Charge transfer with four strictly correlated electrons on 7 sites of a simple cubic lattice

A finite lattice model has four electrons, at most two per site. The sites are A (0,0,0), B (1,0,0), C (2,0,0), D (5,0,0), E (6,0,0), F (5,1,0), G (6,0,1). The Coulomb pair energy 120/r is rounded to w = 120, 85, 69, 60, 40, 38, 30, 29, 24, 24, 20, 20 at squared distances r² = 1, 2, 3, 4, 9, 10, 16, 17, 25, 26, 36, 37. A pair on one site has w = 180. For 0 ≤ x ≤ 1 the mean occupations are ρ = A x, B 0.4, C 0.5, D 0.8, E 1.1 − x, F 0.3, G 0.9. A plan is a mixture of configurations (lists of occupied sites) with these means, and V(x) is the least mean repulsion of any plan.

The pair energies are
    A   B   C   D   E   F   G
A 180 120  60  24  20  24  20
B     180 120  30  24  29  24
C         180  40  30  38  29
D             180 120 120  85
E                 180  85 120
F                     180  69
G                         180

Lower bounds. For a potential u on the sites, let c be the least of repulsion minus summed u over the 161 configurations. Averaging over a plan gives V(x) ≥ c + Σ u_i ρ_i(x), a line of slope u_A − u_E. Each u below is optimal at the stated x, and a configuration that attains c is in brackets.
1. At x = 0, u = (0, 14, 35, 263, 283, 210, 206) has c = 393 − 756 = −363 (ADEF) and Σuρ = 793.2 − 283x, so V ≥ 430.2 − 283x.
2. At x = 1, u = (30, 45, 0, 102, 96, 84, 79) has c = 303 − 256 = 47 (ABDG) and Σuρ = 301.5 − 66x, so V ≥ 348.5 − 66x.
3. Lines 1 and 2 cross at x ≈ 0.38, where u = (0, 15, 36, 173, 166, 120, 130) has c = 294 − 375 = −81 (ACDE) and Σuρ = 498 − 166x, so V ≥ 417 − 166x.
4. Lines 1 and 3 cross at x ≈ 0.11, where u = (0, 15, 36, 188, 181, 135, 130) has c = 294 − 405 = −111 (ACDE) and Σuρ = 531 − 181x, so V ≥ 420 − 181x.
5. Lines 2 and 3 cross at x ≈ 0.69, where u = (29, 44, 0, 136, 130, 84, 94) has c = 338 − 339 = −1 (ABDE) and Σuρ = 379.2 − 101x, so V ≥ 378.2 − 101x.
6. Lines 3 and 5 cross at x ≈ 0.60, where u = (0, 15, 35, 171, 165, 119, 129) has c = 294 − 371 = −77 (ACDE) and Σuρ = 493.6 − 165x, so V ≥ 416.6 − 165x.
7. Lines 2 and 5 cross at x ≈ 0.85, where u = (30, 45, 0, 120, 114, 84, 79) has c = 338 − 309 = 29 (ABDE) and Σuρ = 335.7 − 84x, so V ≥ 364.7 − 84x.
8. Lines 5 and 7 cross at x ≈ 0.79, where u = (30, 45, 0, 136, 130, 84, 95) has c = 338 − 341 = −3 (ABDE) and Σuρ = 380.5 − 100x, so V ≥ 377.5 − 100x.

Upper bounds. At both ends, and wherever the highest line changes, a plan attains it:
x = 0: 0.4 BDEG + 0.3 CDEG + 0.1 CEEF + 0.1 CEFG + 0.1 DEFG costs 0.4·403 + 0.3·424 + 0.1·448 + 0.1·371 + 0.1·599 = 430.2.
Lines 1 and 4, x = 10.2/102 = 0.1: 0.4 BDEG + 0.3 CDEG + 0.2 CEFG + 0.1 ADEF costs 0.4·403 + 0.3·424 + 0.2·371 + 0.1·393 = 401.9.
Lines 4 and 3, x = 3/15 = 0.2: 0.4 BDEG + 0.2 CDEG + 0.2 CEFG + 0.1 ACDE + 0.1 ADFG costs 0.4·403 + 0.2·424 + 0.2·371 + 0.1·294 + 0.1·342 = 383.8.
Lines 3 and 6, x = 0.4: 0.4 BDEG + 0.2 ACDG + 0.2 CEFG + 0.1 ACDE + 0.1 ADFG costs 0.4·403 + 0.2·258 + 0.2·371 + 0.1·294 + 0.1·342 = 350.6.
Lines 6 and 5, x = 38.4/64 = 0.6: 0.4 ACDG + 0.2 BDEG + 0.2 BEFG + 0.1 ACDE + 0.1 ADFG costs 0.4·258 + 0.2·403 + 0.2·351 + 0.1·294 + 0.1·342 = 317.6.
Lines 5 and 8, x = 0.7: 0.5 ACDG + 0.2 BEFG + 0.1 ABDE + 0.1 ADFG + 0.1 BDEG costs 0.5·258 + 0.2·351 + 0.1·338 + 0.1·342 + 0.1·403 = 307.5.
Lines 8 and 7, x = 12.8/16 = 0.8: 0.5 ACDG + 0.2 BEFG + 0.1 ABDE + 0.1 ABDG + 0.1 ADFG costs 0.5·258 + 0.2·351 + 0.1·338 + 0.1·303 + 0.1·342 = 297.5.
Lines 7 and 2, x = 16.2/18 = 0.9: 0.4 ACDG + 0.3 ABDG + 0.1 ACEF + 0.1 ADFG + 0.1 BEFG costs 0.4·258 + 0.3·303 + 0.1·257 + 0.1·342 + 0.1·351 = 289.1.
x = 1: 0.4 ABDG + 0.3 ACDG + 0.1 ACEF + 0.1 ACFG + 0.1 ADFG costs 0.4·303 + 0.3·258 + 0.1·257 + 0.1·240 + 0.1·342 = 282.5.
Mixing neighbouring plans attains it in between, so V is exact throughout. Its greatest sag below its end-to-end chord is 23.98, and relative to that the largest gap was 129% with 2 lines, 24% with 3 or 4, 3.9% with 5 or 6 and 0.39% with 7.

At a kink two potentials are optimal, so their difference stops a combination of counts n from fluctuating:
x | slope | in every optimal plan
0.1 | −283 → −181 | 76n(BC) + 75n(A) − n(G) − 27n(E) = 48, and also n(E) = 1
0.2 | −181 → −166 | n(DEF) = 2
0.4 | −166 → −165 | n(AB) − n(D) = 0
0.6 | −165 → −101 | n(AB) = 1
0.7 | −101 → −100 | n(ABG) = 2
0.8 | −100 → −84 | n(DEG) = 2
0.9 | −84 → −66 | n(DE) = 1
For any bias b between −283 and −181, V(x) − bx is least at x = 0.1.